Testing the harmonic approximation for a quadratic-plus-octic potential in three dimensions

(a) A particle in three dimensions has H = −∇² + V with V = 9r⁸ + r²/4 (ħ²/2m = 1). E₀ is its lowest energy. Let C be the estimate of E₀ from the harmonic approximation at the minimum of V. Prove or refute the claim E₀ ≥ C.
(b) E₀ is its lowest energy with angular momentum ℓ = 2. The rest is as in (a).
(c) E₀ is its lowest energy with angular momentum ℓ = 3. The rest is as in (a).

Bounds are rounded outwards (lower ones down, upper ones up). Gaps and percentages come from the rounded numbers as printed.

(a) The ground state has no node, so work among radial states. Here ∇²ψ = ψ″ + 2ψ′/r, with weight r².

V is least at r = 0, where V ≈ (1/4)r², a 3-dimensional oscillator. So C = 3(1/2) = 3/2 = 1.5.

For real W(r), integrating ‖ψ′ + Wψ‖² by parts gives H = A†A + U, with A = d/dr + W and U = V + div W − W², where div W = W′ + 2W/r (it is enough to treat ψ that vanish near r = 0). As A†A ≥ 0, E₀ ≥ inf U, and a number lies under U if the difference can be written with no negative term. With W = ar, U = 9r⁸ + (1/4 − a²)r² + 3a, and inf U is largest near a = 2.63. For W = 3r,
  div W = 9 and W² = 9r²
  U = 9r⁸ − 35r²/4 + 9
  U − 37/8 = 9r⁸ − 35r²/4 + 35/8 = (r² − 2/3)²(9r⁴ + 12r² + 73/8) + (23/8)(r² − 1/3)² ≥ 0
so E₀ ≥ 37/8 > 4.62. That exceeds C, so the claim is true here.

Upper bound. The mean energy of any trial state is at least E₀. The state ψ = e^(−ar²/2) has ⟨rⁿ⁺²⟩/⟨rⁿ⟩ = (n + 3)/(2a), and kinetic energy 3a/2. So ⟨H⟩ = 3a/2 + 8505/(16a⁴) + 3/(8a), which has a minimum near a = 4.28, and a = 4 gives E₀ ≤ 6 + 8505/4096 + 3/32 = 33465/4096 < 8.18.

A more flexible state does better. Take ψ = (1 + 2r²)φ with φ = e^(−3r²), so that ψ′/φ = −12r³ − 2r. Averaging over the normalized φ², ⟨rⁿ⁺²⟩/⟨rⁿ⟩ = (n + 3)/12, so ⟨r²⟩ = 1/4, ⟨r⁴⟩ = 5/48, ⟨r⁶⟩ = 35/576, ⟨r⁸⟩ = 35/768, ⟨r¹⁰⟩ = 385/9216 and ⟨r¹²⟩ = 5005/110592. Then
  norm = ⟨4r⁴ + 4r² + 1⟩ = 5/12 + 1 + 1 = 29/12
  kinetic = ⟨144r⁶ + 48r⁴ + 4r²⟩ = 35/4 + 5 + 1 = 59/4
  potential = ⟨36r¹² + 36r¹⁰ + 9r⁸ + r⁶ + r⁴ + r²/4⟩ = 5005/3072 + 385/256 + 105/256 + 35/576 + 5/48 + 1/16 = 34751/9216
and E₀ ≤ (59/4 + 34751/9216)/(29/12) < 7.67.

So 4.62 ≤ E₀ ≤ 7.67, a gap of 41% of the zero-point energy. Numerically (uncertified) E₀ ≈ 7.481. On the same scale the lower bound misses it by 38%, and the upper bounds 8.18 and 7.67 by 9.3% and 2.5%. C = 1.5 lies below the numerical E₀ by 80% of that scale.

(b) Writing ψ = r²Yf(r), with Y a spherical harmonic, makes f a radial function in 7 dimensions, with ∇²f = f″ + 6f′/r and weight r⁶.

V is least at r = 0, where V ≈ (1/4)r², a 7-dimensional oscillator. So C = 7(1/2) = 7/2 = 3.5.

For real W(r), integrating ‖f′ + Wf‖² by parts gives H = A†A + U, with A = d/dr + W and U = V + div W − W², where div W = W′ + 6W/r (it is enough to treat f that vanish near r = 0). With W = ar, U = 9r⁸ + (1/4 − a²)r² + 7a, and inf U is largest near a = 4.35. For W = 4r,
  div W = 28 and W² = 16r²
  U = 9r⁸ − 63r²/4 + 28
  U − 19 = 9r⁸ − 63r²/4 + 9 = 9(r⁴ − 7/12)² + (21/2)(r² − 3/4)² + 1/32 ≥ 0
so E₀ ≥ 19. That exceeds C, so the claim is true here.

Upper bound. The state f = e^(−ar²/2) has ⟨rⁿ⁺²⟩/⟨rⁿ⟩ = (n + 7)/(2a), and kinetic energy 7a/2. So ⟨H⟩ = 7a/2 + 81081/(16a⁴) + 7/(8a), which has a minimum near a = 5.67, and a = 6 gives E₀ ≤ 21 + 1001/256 + 7/48 = 19243/768 < 25.1.

So 19.0 ≤ E₀ ≤ 25.1, a gap of 26% of the height above the bottom of the well. Numerically (uncertified) E₀ ≈ 23.70. On the same scale the lower bound misses it by 20%, and the upper by 5.9%. C = 3.5 lies below the numerical E₀ by 85% of that scale.

(c) Writing ψ = r³Yf(r), with Y a spherical harmonic, makes f a radial function in 9 dimensions, with ∇²f = f″ + 8f′/r and weight r⁸.

V is least at r = 0, where V ≈ (1/4)r², a 9-dimensional oscillator. So C = 9(1/2) = 9/2 = 4.5.

For real W(r), integrating ‖f′ + Wf‖² by parts gives H = A†A + U, with A = d/dr + W and U = V + div W − W², where div W = W′ + 8W/r (it is enough to treat f that vanish near r = 0). With W = ar, U = 9r⁸ + (1/4 − a²)r² + 9a, and inf U is largest near a = 5.06. For W = 5r,
  div W = 45 and W² = 25r²
  U = 9r⁸ − 99r²/4 + 45
  U − 28 = 9r⁸ − 99r²/4 + 17 = r²(r² − 1)²(9r² + 18) + 27(r² − 19/24)² + 5/64 ≥ 0
so E₀ ≥ 28. That exceeds C, so the claim is true here.

Upper bound. The state f = e^(−ar²/2) has ⟨rⁿ⁺²⟩/⟨rⁿ⟩ = (n + 9)/(2a), and kinetic energy 9a/2. So ⟨H⟩ = 9a/2 + 173745/(16a⁴) + 9/(8a), which has a minimum near a = 6.27, and a = 6 gives E₀ ≤ 27 + 2145/256 + 3/16 = 9105/256 < 35.6.

So 28.0 ≤ E₀ ≤ 35.6, a gap of 22% of the height above the bottom of the well. Numerically (uncertified) E₀ ≈ 33.98. On the same scale the lower bound misses it by 18%, and the upper by 4.8%. C = 4.5 lies below the numerical E₀ by 87% of that scale.